Keeping one direction of a positive remainder for a Morse-like well

(a) A particle on the line has H = −d²/dx² + V with V = e^(−3x) − 4e^(−x) (ħ²/2m = 1). E₀ is its lowest energy. Compare V with a solvable potential, then improve that bound by the Cauchy–Schwarz inequality.
(b) As in (a), with V = e^(−3x) − 6e^(−x).

Bounds are rounded outwards (lower ones down, upper ones up). Percentages come from the rounded numbers as printed.

(a) Put y = e^(−x) > 0, so that y′ = −y and V = y³ − 4y.

With the Morse potential V₀ = 4y² − 8y, H₀ has levels eₙ = −(3/2 − n)² for n < 3/2, and a continuum from 0. It has φ = y^(3/2) e^(−2y) at energy e₀ = −9/4 and a gap Δ = 2 above it. The remainder P = V − V₀ is nonnegative,
  V − V₀ = y³ − 4y² + 4y = y(y − 2)² ≥ 0
and dropping it gives E₀ ≥ −9/4.

Keep instead P ≥ |Pφ⟩⟨Pφ|/⟨P⟩ and H₀ ≥ e₀ + Δ(1 − |φ⟩⟨φ|). Their sum exceeds e₀ by at least the lower eigenvalue δ of a 2 × 2 matrix on the span of φ and Pφ, with trace Δ + ⟨P²⟩/⟨P⟩ and determinant Δ⟨P⟩. Averaging over the normalized φ², ⟨yⁿ⁺¹⟩/⟨yⁿ⟩ = (n + 3)/4, so ⟨y⟩ = 3/4, ⟨y²⟩ = 3/4, ⟨y³⟩ = 15/16, ⟨y⁴⟩ = 45/32, ⟨y⁵⟩ = 315/128 and ⟨y⁶⟩ = 315/64. Then
  ⟨P⟩ = ⟨y³ − 4y² + 4y⟩ = 15/16 − 3 + 3 = 15/16
  ⟨P²⟩ = ⟨y⁶ − 8y⁵ + 24y⁴ − 32y³ + 16y²⟩ = 315/64 − 315/16 + 135/4 − 30 + 12 = 63/64
  trace = 2 + (63/64)/(15/16) = 61/20 and determinant = 15/8
so E₀ ≥ −9/4 + δ = −9/4 + 61/40 − √((61/40)² − 15/8) = −29/40 − √721/40 > −1.397. From above, φ itself gives E₀ ≤ −9/4 + 15/16 = −21/16 < −1.312.

Take ψ = (1 + 2y)φ with φ = y^(11/10) e^(−11y/5), so that ψ′/φ = 22y²/5 − 2y − 11/10. Averaging over the normalized φ², ⟨yⁿ⁺¹⟩/⟨yⁿ⟩ = (5n + 11)/22, so ⟨y⟩ = 1/2, ⟨y²⟩ = 4/11, ⟨y³⟩ = 42/121, ⟨y⁴⟩ = 546/1331 and ⟨y⁵⟩ = 8463/14641. Then
  norm = ⟨4y² + 4y + 1⟩ = 16/11 + 2 + 1 = 49/11
  kinetic = ⟨484y⁴/25 − 88y³/5 − 142y²/25 + 22y/5 + 121/100⟩ = 2184/275 − 336/55 − 568/275 + 11/5 + 121/100 = 699/220
  potential = ⟨4y⁵ + 4y⁴ − 15y³ − 16y² − 4y⟩ = 33852/14641 + 2184/1331 − 630/121 − 64/11 − 2 = −132820/14641
and E₀ ≤ (699/220 − 132820/14641)/(49/11) < −1.323.

So −1.397 ≤ E₀ ≤ −1.323, a gap of 5.6% of the binding energy. Numerically (uncertified) E₀ ≈ −1.3265. On the same scale the lower bounds −2.250 and −1.397 miss it by 70% and 5.3%, and the upper bounds −1.312 and −1.323 by 1.1% and 0.26%. The projection recovers 92% of what dropping P lost.

(b) Put y = e^(−x) > 0, so that y′ = −y and V = y³ − 6y.

With the Morse potential V₀ = 4y² − 10y, H₀ has levels eₙ = −(2 − n)² for n < 2, and a continuum from 0. It has φ = y² e^(−2y) at energy e₀ = −4 and a gap Δ = 3 above it. The remainder P = V − V₀ is nonnegative,
  V − V₀ = y³ − 4y² + 4y = y(y − 2)² ≥ 0
and dropping it gives E₀ ≥ −4.

Averaging over the normalized φ², ⟨yⁿ⁺¹⟩/⟨yⁿ⟩ = (n + 4)/4, so ⟨y⟩ = 1, ⟨y²⟩ = 5/4, ⟨y³⟩ = 15/8, ⟨y⁴⟩ = 105/32, ⟨y⁵⟩ = 105/16 and ⟨y⁶⟩ = 945/64. Then
  ⟨P⟩ = ⟨y³ − 4y² + 4y⟩ = 15/8 − 5 + 4 = 7/8
  ⟨P²⟩ = ⟨y⁶ − 8y⁵ + 24y⁴ − 32y³ + 16y²⟩ = 945/64 − 105/2 + 315/4 − 60 + 20 = 65/64
  trace = 3 + (65/64)/(7/8) = 233/56 and determinant = 21/8
so E₀ ≥ −4 + δ = −4 + 233/112 − √((233/112)² − 21/8) > −3.225. From above, φ itself gives E₀ ≤ −4 + 7/8 = −25/8 = −3.125.

Take ψ = (1 − y/5)φ with φ = y² e^(−8y/5), so that ψ′/φ = −8y²/25 + 11y/5 − 2. Averaging over the normalized φ², ⟨yⁿ⁺¹⟩/⟨yⁿ⟩ = 5(n + 4)/16, so ⟨y⟩ = 5/4, ⟨y²⟩ = 125/64, ⟨y³⟩ = 1875/512, ⟨y⁴⟩ = 65625/8192 and ⟨y⁵⟩ = 328125/16384. Then
  norm = ⟨y²/25 − 2y/5 + 1⟩ = 5/64 − 1/2 + 1 = 37/64
  kinetic = ⟨64y⁴/625 − 176y³/125 + 153y²/25 − 44y/5 + 4⟩ = 105/128 − 165/32 + 765/64 − 11 + 4 = 79/128
  potential = ⟨y⁵/25 − 2y⁴/5 + 19y³/25 + 12y²/5 − 6y⟩ = 13125/16384 − 13125/4096 + 1425/512 + 75/16 − 15/2 = −39855/16384
and E₀ ≤ (79/128 − 39855/16384)/(37/64) = −29743/9472 < −3.140.

So −3.225 ≤ E₀ ≤ −3.140, a gap of 3.4% of the zero-point energy (2.51). Numerically (uncertified) E₀ ≈ −3.1437. On the same scale the lower bounds −4.000 and −3.225 miss it by 34% and 3.2%, and the upper bounds −3.125 and −3.140 by 0.75% and 0.15%. The projection recovers 91% of what dropping P lost.